Bottom of the lowest band, from local energies, in a centred rectangular lattice with plane group c2mm

A particle in the infinite continuum has H = −∇² + V, where

V = −1.5 C₁ − C₂
C₁ = cos x cos y
C₂ = cos 2x

The coordinates are the phases bᵢ·r of the conventional cell's reciprocal basis, so ∇² = ∂x² + 2∂y², with energies in units of ħ²b₁²/2m. Reciprocal vectors G = (h, j) have integer entries with h + j even, and |G|² = h² + 2j². Bound the least energy E₀, which is measured from V's mean.

Bounds are rounded outwards (lower ones down, upper ones up). Percentages come from the printed numbers.

Term by term, V ≥ v = −(1.5×1 + 1×1) = −2.5. To improve on E₀ ≥ −2.5, write H = (∇ + ∇S)†·(∇ + ∇S) + ε, with S real and periodic. Here ε = V + ∇²S − |∇S|² is the local energy of exp(−S). The first term is nonnegative and annihilates exp(−S), so min ε ≤ E₀ ≤ max ε (Barta).

Build S from C₁ and C₂. Each symmetrized wave C below has −∇²C = tC, so its coefficient in ∇Cᵢ·∇Cⱼ is that in CᵢCⱼ times (tᵢ + tⱼ − t)/2.

wave | t | size at most
C₁ | 3 | 1
C₂ | 4 | 1
C₃ = cos 2y | 8 | 1
C₄ = cos 3x cos y | 11 | 1
C₅ = cos 2x cos 2y | 12 | 1
C₆ = cos 4x | 16 | 1

C₁² = 1/4 + (1/4) C₂ + (1/4) C₃ + (1/4) C₅, so |∇C₁|² = 3/4 + (1/4) C₂ − (1/4) C₃ − (3/4) C₅
C₁C₂ = (1/2) C₁ + (1/2) C₄, so ∇C₁·∇C₂ = C₁ − C₄
C₂² = 1/2 + (1/2) C₆, so |∇C₂|² = 2 − 2 C₆

For S = s₁C₁ + s₂C₂, ε has mean −0.75 s₁² − 2 s₂², and its terms include C₁ times −1.5 − 3 s₁ − 2 s₁s₂ and C₂ times −1 − 4 s₂ − 0.25 s₁².

The coefficients −0.5 and −0.25 would make ∇²S cancel V. Taking just that, S = −0.5 C₁ − 0.25 C₂ gives
ε = −0.3125 − 0.25 C₁ − 0.0625 C₂ + 0.0625 C₃ + 0.25 C₄ + 0.1875 C₅ + 0.125 C₆.
The waves add up to at most 0.9375 in size, so E₀ ≥ −1.250.

Tuned for the true minimum, S = −0.46 C₁ − 0.2 C₂ gives
ε = −0.2387 − 0.304 C₁ − 0.2529 C₂ + 0.0529 C₃ + 0.184 C₄ + 0.1587 C₅ + 0.08 C₆.
At (0, π/2), ε ≈ −0.623, and subdivision proves −0.632 ≤ ε ≤ 0.21 everywhere.

Since min ε is concave in S, it can be maximized numerically, and then proved by subdivision. The listed waves join S in order of their terms' sizes in the last ε above. The shortfall is measured from the upper end of −0.37408064 ≤ E₀ ≤ −0.37408063, which Ritz's method and a Schur complement give in 510 fully symmetric functions (the ground state is positive, so it has that symmetry).

waves in S | rounded coefficients of C₁, C₂ | E₀ ≥ | relative shortfall | time
C₁ and C₂ | −0.46, −0.20 | −0.620 | 66% | 20 ms
+ C₄, C₅ | −0.51, −0.19 | −0.530 | 42% | 58 ms
+ C₃, C₆ | −0.53, −0.24 | −0.439 | 17% | 38 ms
+ 6 more from the previous row's ε | −0.56, −0.26 | −0.3835 | 2.5% | 0.1 s
+ 12 more from the previous row's ε | −0.56, −0.26 | −0.37460 | 0.14% | 0.3 s
+ 24 more from the previous row's ε | −0.56, −0.26 | −0.3740895 | 0.0024% | 1.1 s

Add one wave to C₁ and C₂ and optimize again. C₄ with a rounded coefficient of 0.036 gives E₀ ≥ −0.536 (removing 34% of the shortfall) and C₅ with 0.022 gives −0.550 (28%). C₃ and C₆ each remove little or nothing.

Second-order perturbation theory gives −1.5²×(1/4)/3 − 1²×(1/2)/4 ≈ −0.3125, which is provably too high, by about 16% of |E₀|.